Ground-state phase diagram of the lattice gas on the chain

The infinite chain has a site at every integer x, and R is the distance between two sites. Each site has an occupation n = 0 or 1, and H = Σ V nᵢnⱼ + Σ W nᵢnⱼnₖ − Σ μ nᵢ, counting each pair once, with couplings labelled by symmetry class. W acts on every image of the straight row 0, 1, 2 (1 per site).

class | R² | example | pairs per site
1 | 1 | 0 to 1 | 1
2 | 4 | 0 to 2 | 1

Bound the ground-state energy per site, E₀, for all real V₁, V₂, W and μ.

With spatial averages θ = ⟨n⟩, P = ⟨nᵢnⱼ⟩ and T = ⟨nᵢnⱼnₖ⟩, the energy per site is E = −μθ + V₁P₁ + V₂P₂ + WT. An inequality that holds in every state of a small cluster can be averaged over all the cluster's symmetry images. That makes it a linear constraint on these moments in any configuration, periodic or not. Below, a, b, c, … are the values on a cluster's sites, in order, and brackets give the classes of their pairs.

On the straight row a at 0, b at 1, c at 2 [ac in class 2; abc in T], L₁ = ⟨ac(1−b)⟩ = P₂ − T ≥ 0.
On the straight row a at 0, b at 1, c at 2 [ab, bc in class 1; abc in T], ⟨ab(1−c) + bc(1−a)⟩ = 2P₁ − 2T, so L₂ = P₁ − T ≥ 0.
On the sites of L₂, L₃ = ⟨b(1−a)(1−c)⟩ = θ − 2P₁ + T ≥ 0.
On the straight row 0, 1, 2 [ab, bc in class 1; ac in 2; abc in T], ⟨a(1−b)(1−c) + c(1−a)(1−b)⟩ = 2θ − 2P₁ − 2P₂ + 2T, so L₄ = θ − P₁ − P₂ + T ≥ 0.
On the sites of L₄, L₅ = ⟨(1−a)(1−b)(1−c)⟩ = 1 − 3θ + 2P₁ + P₂ − T ≥ 0.

These, with the obvious T ≥ 0, enclose a polytope with 6 vertices. As E is linear, its least value at a vertex bounds E₀ from below.

vertex | k with Lₖ = 0 | θ | P₁ | P₂ | T | E
I | 1, 2, 3, 4, 5 | 1 | 1 | 1 | 1 | V₁ + V₂ + W − μ
II | 1, 2, 3, 4 | 0 | 0 | 0 | 0 | 0
III | 2, 4, 5 | 1/2 | 0 | 1/2 | 0 | (V₂ − μ)/2
IV | 3, 4, 5 | 2/3 | 1/3 | 1/3 | 0 | (V₁ + V₂ − 2μ)/3
V | 1, 2, 5 | 1/3 | 0 | 0 | 0 | −μ/3
VI | 1, 3, 5 | 1/2 | 1/4 | 0 | 0 | (V₁ − 2μ)/4

Periodic structures realize these:
I: the full lattice.
II: the empty lattice.
III: particles only where x ≡ 0 mod 2 (2-site cell).
IV: vacancies only where x ≡ 0 mod 3 (3-site cell).
V: particles only where x ≡ 0 mod 3 (3-site cell).
VI: particles only where x ≡ 0, 1 mod 4 (4-site cell).

As all 6 are realized, the bound is always exact. A realized vertex is a ground state wherever no adjacent vertex (in brackets) is lower, for example:
IV: 2V₁ + 2V₂ + 3W ≥ μ (I), 2μ ≥ V₁ + V₂ (II), V₂ + μ ≥ 2V₁ (III), 2μ ≥ V₁ + 4V₂ (VI).
V: 3V₁ + 3V₂ + 3W ≥ 2μ (I), μ ≥ 0 (II), 3V₂ ≥ μ (III), 3V₁ ≥ 2μ (VI).
VI: 3V₁ + 4V₂ + 4W ≥ 2μ (I), 2μ ≥ V₁ (II), V₁ + 4V₂ ≥ 2μ (IV), 2μ ≥ 3V₁ (V).

The last table starts from the box in which each moment has its own range, and admits the Lₖ by cluster size. It counts the region's vertices and those that a structure realizes. The searches whose results were kept took 0.03 s, with candidate clusters and inequalities already listed.

inequalities | vertices | realized | relative volume
none | 16 | 2 | 288
up to 3 sites | 6 | 6 | 1.00